Density-matrix bounds for ClF₂⁺ as F1–Cl–F2 bends, (4e, 4o)

The model geometry is C2v, with these bond lengths in Å: each Cl–F 1.57. Angle: F1–Cl–F2 103°. From there the angle F1–Cl–F2 is set to θ = 75°, 90°, 105°, 120°, 135°, 150°, 165° and 180°. At each point H is the Coulomb Hamiltonian of 4 electrons in the 4 natural orbitals of a ¹A₁ CASSCF/def2-SVP solution, with 15 inner orbitals (7 a₁, 1 a₂, 3 b₁, 4 b₂) kept full. This finite model is defined by its integrals in double precision, and its lower bounds say nothing about the continuum.

Orbitals at 105° (C2v labels; main atomic weights):
1 (a₁): σ(Cl–F); F 2p 56%, Cl 3p 41%
2 (b₂): σ(Cl–F); F 2p 69%, Cl 3p 29%
3 (a₁): σ*(Cl–F); Cl 3p 42%, F 2p 41%
4 (b₂): σ*(Cl–F); Cl 3p 55%, F 2p 32%

E(θ) is H's lowest singlet eigenvalue, in millihartree (mEh) from −657.436 hartree. The correlation energy will mean its depth below the restricted Hartree–Fock solution of H that is reached from Φ, the closed-shell determinant of these orbitals with most weight in that state. How do the lower bounds hold up along this path, and do MP2 or coupled cluster fall below them?

Energy bounds are rounded outwards (lower ones down, upper ones up), and MP2, CCSD and CCSD(T) energies towards E. The bounds' gaps, and the percentages that follow, come from the printed numbers, and are rounded up where marked ≤.

⟨H⟩ is linear in the one- and two-electron density matrices (the moments), so its minimum under conditions that every state obeys is a lower bound, here certified in interval arithmetic. The minimizing moments are called the optimum. With annihilators a, occupations n = a†a and their total N, ⟨B†B⟩ ≥ 0 for any linear combination B of monomials aa (D), a†a† (Q) or a†a (G). For aaa (T1) or a†aa (T2), the three-electron terms cancel in ⟨B†B + BB†⟩ ≥ 0. The moments are spin-invariant, and obey the sum rules ⟨X(N − 4)⟩ = ⟨XS_z⟩ = 0 for X = 1 or a†a.

Full CI gives the trial state Ψ (¹A₁), which is numerically exact, so the gaps below are the lower bounds' own slack.
θ | natural occupations | weight of Φ | correlation energy | E ≤
75° | 1.94 1.94 0.06 0.06 | 0.94 | 77.1 | −33.678
90° | 1.95 1.94 0.06 0.05 | 0.95 | 73.1 | −69.651
105° | 1.95 1.95 0.06 0.05 | 0.95 | 72.3 | −72.721
120° | 1.94 1.94 0.07 0.04 | 0.94 | 74.7 | −59.211
135° | 1.93 1.93 0.09 0.04 | 0.93 | 80.0 | −34.253
150° | 1.92 1.92 0.12 0.04 | 0.92 | 87.8 | −0.809
165° | 1.90 1.90 0.16 0.05 | 0.90 | 97.3 | 38.189
180° | 1.89 1.86 0.20 0.05 | 0.88 | 103 | 74.821

Lower bounds, with each gap as a share of the correlation energy:
θ | DQ | DQG | DQG+T1 | DQG+T1+T2
75° | −88.3 (71%) | −35.001 (1.7%) | −33.779 (0.13%) | −33.690 (0.016%)
90° | −111.0 (57%) | −70.669 (1.4%) | −69.719 (0.093%) | −69.656 (0.0068%)
105° | −105.5 (45%) | −73.384 (0.92%) | −72.741 (0.028%) | −72.722 (≤ 0.0014%)
120° | −85.7 (35%) | −59.729 (0.69%) | −59.225 (0.019%) | −59.212 (≤ 0.0014%)
135° | −54.8 (26%) | −34.697 (0.56%) | −34.269 (0.020%) | −34.254 (≤ 0.0013%)
150° | −14.63 (16%) | −1.129 (0.36%) | −0.828 (0.022%) | −0.810 (≤ 0.0012%)
165° | 28.50 (10%) | 37.965 (0.23%) | 38.168 (0.022%) | 38.188 (≤ 0.0011%)
180° | 18.7 (54%) | 73.935 (0.86%) | 74.794 (0.026%) | 74.820 (≤ 0.00098%)
mean seconds | 0.02 | 0.03 | 0.04 | 0.08

Next is the DQG optimum, uncertified. An eigenvalue is the least value of a condition's mean square over B with coefficients of norm 1 (– if above −10⁻⁵).
θ | DQG gap | largest difference from Ψ's occupations | T1 eigenvalue | T2 eigenvalue | gap closed by T1
75° | 1.323 | 0.0024 | −0.0041 | −0.0072 | 92%
90° | 1.018 | 0.0025 | −0.0039 | −0.0068 | 93%
105° | 0.663 | 0.0024 | −0.0020 | −0.0034 | 97%
120° | 0.518 | 0.0020 | −0.0013 | −0.0020 | 97%
135° | 0.444 | 0.0025 | −0.0014 | −0.0022 | 96%
150° | 0.320 | 0.0030 | −0.0011 | −0.0017 | 94%
165° | 0.224 | 0.0024 | −0.00062 | −0.00096 | 91%
180° | 0.886 | 0.0016 | −0.0025 | −0.0038 | 97%

At 75°, where the DQG gap is largest in mEh, Ψ has the leading weights |2200⟩ 0.941, |1111⟩ 0.027, |2020⟩ 0.013 (digits are occupations of that point's natural orbitals, in order). The DQG optimum violates T1, for example on orbitals 1, 2 [σ(Cl–F)] and 3, 4 [σ*(Cl–F)]. Take B₁ = a₃↑a₁↓a₁↑ and B₂ = a₄↑a₂↓a₁↑ (braces are anticommutators).
rounded mean of | Ψ | DQG
{B₁†, B₁} = n₁↑n₁↓n₃↑ + (1−n₁↑)(1−n₁↓)(1−n₃↑) = 1 − n₁↑ − n₁↓ − n₃↑ + n₁↑n₁↓ + n₁↑n₃↑ + n₁↓n₃↑ | 0.0206 | 0.0281
{B₂†, B₂} = n₁↑n₂↓n₄↑ + (1−n₁↑)(1−n₂↓)(1−n₄↑) | 0.0123 | 0.0088
{B₁†, B₂} = [n₁↑ + (1−n₁↑)]a†₁↓a†₃↑a₄↑a₂↓ = a†₁↓a†₃↑a₄↑a₂↓ | 0.0158 | 0.0181
In the last column the cross term's size exceeds the Cauchy–Schwarz limit √(0.0281×0.0088) = 0.0157. For B = B₁ − 2B₂, ⟨B†B + BB†⟩ = 0.0281 + 4×0.0088 − 4×0.0181 = −0.0091, against 0.0066 in Ψ. Alone, this 2×2 block gives E ≥ −34.433, closing 43% of the gap.

That optimum also violates T2, for example on orbitals 1, 2 [σ(Cl–F)] and 3, 4 [σ*(Cl–F)]. Take B₁ = a†₁↓a₄↓a₂↑ and B₂ = a†₂↓a₃↓a₂↑.
rounded mean of | Ψ | DQG
{B₁†, B₁} = (1−n₁↓)n₂↑n₄↓ + n₁↓(1−n₂↑)(1−n₄↓) = n₁↓ − n₁↓n₂↑ − n₁↓n₄↓ + n₂↑n₄↓ | 0.0208 | 0.0280
{B₂†, B₂} = n₂↑(1−n₂↓)n₃↓ + (1−n₂↑)n₂↓(1−n₃↓) | 0.0152 | 0.0092
{B₁†, B₂} = −[n₂↑ + (1−n₂↑)]a†₂↓a†₄↓a₃↓a₁↓ = −a†₂↓a†₄↓a₃↓a₁↓ | −0.0175 | −0.0186
In the last column the cross term's size exceeds the Cauchy–Schwarz limit √(0.0280×0.0092) = 0.0160. For B = B₁ + 2B₂, ⟨B†B + BB†⟩ = 0.0280 + 4×0.0092 − 4×0.0186 = −0.0096, against 0.0116 in Ψ. Alone, this 2×2 block gives E ≥ −34.706, closing 22% of the gap.

At 105°, Ψ has the leading weights |2200⟩ 0.947, |1111⟩ 0.024, |0220⟩ 0.010. The DQG optimum violates T1, for example on orbitals 1, 2 [σ(Cl–F)] and 3 [σ*(Cl–F)]. Take B₁ = a₃↑a₂↓a₂↑ and B₂ = a₃↑a₁↓a₁↑.
rounded mean of | Ψ | DQG
{B₁†, B₁} = n₂↑n₂↓n₃↑ + (1−n₂↑)(1−n₂↓)(1−n₃↑) = 1 − n₂↑ − n₂↓ − n₃↑ + n₂↑n₂↓ + n₂↑n₃↑ + n₂↓n₃↑ | 0.0168 | 0.0219
{B₂†, B₂} = n₁↑n₁↓n₃↑ + (1−n₁↑)(1−n₁↓)(1−n₃↑) | 0.0107 | 0.0100
{B₁†, B₂} = [n₃↑ + (1−n₃↑)]a†₂↑a†₂↓a₁↓a₁↑ = a†₂↑a†₂↓a₁↓a₁↑ | 0.0134 | 0.0159
In the last column the cross term's size exceeds the Cauchy–Schwarz limit √(0.0219×0.0100) = 0.0148. For B = 2B₁ − 3B₂, ⟨B†B + BB†⟩ = 4×0.0219 + 9×0.0100 − 12×0.0159 = −0.0132, against 0.0027 in Ψ. Alone, this 2×2 block gives E ≥ −73.132, closing 38% of the gap.

At 180°, Ψ has the leading weights |2200⟩ 0.877, |2020⟩ 0.049, |1111⟩ 0.035. The DQG optimum violates T1, for example on orbitals 1 [π(Cl–F)], 2 [nonbonding] and 3 [π*(Cl–F)]. Take B₁ = a₃↑a₂↑a₁↓ and B₂ = a₃↓a₂↑a₁↑.
rounded mean of | Ψ | DQG
{B₁†, B₁} = n₁↓n₂↑n₃↑ + (1−n₁↓)(1−n₂↑)(1−n₃↑) = 1 − n₁↓ − n₂↑ − n₃↑ + n₁↓n₂↑ + n₁↓n₃↑ + n₂↑n₃↑ | 0.0144 | 0.0118
{B₂†, B₂} = n₁↑n₂↑n₃↓ + (1−n₁↑)(1−n₂↑)(1−n₃↓) | 0.0005 | −0.0003
{B₁†, B₂} = [n₂↑ + (1−n₂↑)]a†₁↓a†₃↑a₃↓a₁↑ = a†₁↓a†₃↑a₃↓a₁↑ | 0.0024 | 0.0042
The last column's −0.0003 for B₂ is already impossible, and the cross term makes it worse. For B = B₁ − 2B₂, ⟨B†B + BB†⟩ = 0.0118 − 4×0.0003 − 4×0.0042 = −0.0062, against 0.0068 in Ψ. Alone, this 2×2 block gives E ≥ 74.038, closing 12% of the gap.

MP2, CCSD (iterated from the CISD amplitudes) and CCSD(T) are floating-point values for the same H, on the restricted Hartree–Fock solution that Φ relaxes to.
θ | HOMO–LUMO gap (hartree) | MP2 | CCSD | CCSD(T)
75° | 0.92 | −5.7 | −33.612 | −33.666
90° | 1.02 | −42.9 | −69.602 | −69.646
105° | 1.00 | −46.0 | −72.646 | −72.705
120° | 0.92 | −31.2 | −59.072 | −59.171
135° | 0.82 | −3.4 | −34.02 | −34.181
150° | 0.72 | 34.2 | −0.45 | −0.693
165° | 0.61 | 78.5 | 38.73 | 38.373
180° | 0.53 | 114.8 | 75.92 | 75.23
All the values shown lie above the upper bounds, and so above E.

One point's lower bound and another's upper bound enclose E(180°) − E(105°), which the trial energies put at 147.542.
conditions | at least | at most | width over that
DQG | 73.935 − (−72.721) = 146.656 | 74.821 − (−73.384) = 148.205 | 1.0%
DQG+T1 | 74.794 − (−72.721) = 147.515 | 74.821 − (−72.741) = 147.562 | 0.032%
DQG+T1+T2 | 74.820 − (−72.721) = 147.541 | 74.821 − (−72.722) = 147.543 | 0.0014%
DQG proves that 105° is the lowest of these points in this orbital space, whereas DQ cannot rule out 75°, 90° or 120°.